Stretching zero-point energy of 2-chloro-1,1,1-trifluoroethane

Consider the 7 bonds of 2-chloro-1,1,1-trifluoroethane (SMILES FC(F)(F)CCl), leaving out all other motion: 1 is C–Cl (1.785 Å, a = 1.65 Å⁻¹); 2 is C–C (1.520 Å, a = 1.8 Å⁻¹); 3 is C–F (1.347 Å, a = 2.1 Å⁻¹); 4 and 5 are C–F (1.337 Å, a = 2.1 Å⁻¹); 6 and 7 are C–H (1.098 Å, a = 1.94 Å⁻¹). With Δrᵢ a bond's extension and aᵢ its Morse parameter, let xᵢ = aᵢΔrᵢ ∈ ℝ, pᵢ = −i∂/∂xᵢ and yᵢ = 1 − exp(−xᵢ). Wilson's kinetic matrix and B3LYP/def2-SVP force constants, rounded and without couplings under 0.4%, give symmetric matrices g and f. In cm⁻¹, H = p·gp + y·fy, with

p·gp = 5.14p₁² + 9.1p₂² + 10.1(p₃² + p₄² + p₅²) + 68.2(p₆² + p₇²) − 3.2p₁p₂ − 2.9(p₁p₆ + p₁p₇) − 3.4p₂p₃ − 4(p₂p₄ + p₂p₅) − 3.1(p₂p₆ + p₂p₇) − 3.8(p₃p₄ + p₃p₅) − 3.9p₄p₅ − 3.5p₆p₇,
y·fy = 32600y₁² + 35800y₂² + 35400y₃² + 37100(y₄² + y₅²) + 36300(y₆² + y₇²) + 3100y₁y₂ + 580y₁y₃ + 470(y₁y₄ + y₁y₅) + 1100(y₁y₆ + y₁y₇) + 4900(y₂y₃ + y₂y₄ + y₂y₅) + 9500(y₃y₄ + y₃y₅) + 9700y₄y₅.

Bound its lowest eigenvalue E. All claims are about this model, not about experiment.

Bounds, including any figure marked "at least", are rounded outwards (lower ones down, upper ones up); within lower bounds, ε and d·η/2 are rounded up, and the bonds' energies down. The percentages below come from the printed numbers.

Uncoupled, each bond would be a Morse oscillator with energy √(gᵢᵢfᵢᵢ) − gᵢᵢ/4, in all 408.061 + 568.496 + 595.421 + 2·609.611 + 2·1556.373 = 5903.946. Since |2gᵢⱼpᵢpⱼ| ≤ ε(gᵢᵢpᵢ² + gⱼⱼpⱼ²) for ε = |gᵢⱼ|/√(gᵢᵢgⱼⱼ), and likewise for f, paying for the cross terms leaves the shares (0.61, 0.044, 0.444, 0.408, 0.408, 0.833, 0.833) of the gᵢᵢ and (0.899, 0.749, 0.658, 0.662, 0.662, 0.984, 0.984) of the fᵢᵢ. So E ≥ 302.35 + 103.51 + 322.07 + 2·317.1 + 2·1410.3 = 4182.73, and with one quantum in bond 2 the next level is at least 4389.16.

Completing a square with any vector field F(x) gives p·gp ≥ div F − F·g⁻¹F. Take F = N(y − η) for a matrix N with diagonal d, so that div F = Σdᵢ(1 − yᵢ), and put η = f⁻¹d/2. What remains is a quadratic form, and

E ≥ tr N − d·η/2 whenever f − Nᵀg⁻¹N ⪰ 0.

For N = diag(281.1, 284.9, 438.8, 436.7, 436.7, 1469.8, 1469.8) that matrix has the pivots 15800, 23400, 11600, 12000, 10400, 2710, 9.01, and E ≥ 4817.8 − 33.58. The choice N = √(gf) makes the matrix vanish. Its trace is half the sum of the harmonic frequencies 740.4, 913.0, 1216.8, 1246.8, 1269.6, 3107.5, 3187.0, which before their rounding is at least 5840.52. It has d = (400.70, 543.95, 575.01, 587.71, 587.71, 1572.72, 1572.72) and η = (0.00499, 0.00615, 0.00606, 0.00593, 0.00593, 0.0216, 0.0216), whose unrounded values give d·η/2 ≤ 41.86.

From above, take the product of exp(−bᵢ(1 − mᵢ)xᵢ + bᵢyᵢ), with b = (79.64, 62.72, 59.2, 60.61, 60.61, 23.07, 23.07) and means ⟨y⟩ = m = (0.0051, 0.00647, 0.0063, 0.00618, 0.00618, 0.0216, 0.0216). Its energy is 2932.00 (kinetic) + 2932.09 (variances) + 42.55 (m·fm). Ritz's method multiplies it by polynomials in y. Each distance below is to the best opposite bound, 5798.66 or 5799.06, relative to the anharmonic correction 41.86.

method | bound | distance | time
N diagonal | ≥ 4784.22 | 2420% | 30 ms
N on bonds that meet (31 entries) | ≥ 5789.0 | 24% | 40 ms
N full (49 entries) | ≥ 5798.66 | 0.96% | 30 ms
degree 0 (1 function) | ≤ 5906.7 | 258% | 60 ms
degree 2 (36 functions) | ≤ 5810.4 | 28% | 60 ms
degree 4 (330 functions) | ≤ 5800.4 | 4.2% | 70 ms
degree 6 (1716 functions) | ≤ 5799.21 | 1.3% | 100 ms
degree 8 (6435 functions) | ≤ 5799.06 | 0.96% | 300 ms

Temple's inequality cannot start, since 4389.16 is 1410 below the trial energy. So 5798.66 ≤ E ≤ 5799.06 for 2-chloro-1,1,1-trifluoroethane, and the uncoupled value is too high by at least 100.

Forcing some entries of N to zero, and maximizing its trace again, shows what the 5 kinds of pair with the largest |NᵢⱼNⱼᵢ| are worth; the loss is the fall in the lower bound. Couplings are relative to the geometric mean of the diagonal, and the correlation of the y's is the Ritz state's.

pairs | bonds | in g | in f | correlation | loss
(2,4) (2,5) | C–C, C–F | −0.209 | 0.067 | −0.138 | 150
(1,2) | C–Cl, C–C | −0.234 | 0.045 | −0.146 | 89
(2,3) | C–C, C–F | −0.177 | 0.069 | −0.124 | 84
(4,5) | C–F, C–F | −0.193 | 0.131 | −0.158 | 59
(3,4) (3,5) | C–F, C–F | −0.188 | 0.131 | −0.156 | 86

For other masses, recalculate the full N, and the Ritz value at degree 8 with b and m adapted to the new g. A deuteron on bond 6 makes g₆₆ = 36.75 and 5386.03 ≤ E ≤ 5386.43.

Gaps and ratios use the printed bounds unless stated. Intermediate decimals and uncertified values are each rounded from full precision. The final lower bound is that of the full N, kept to eight decimals.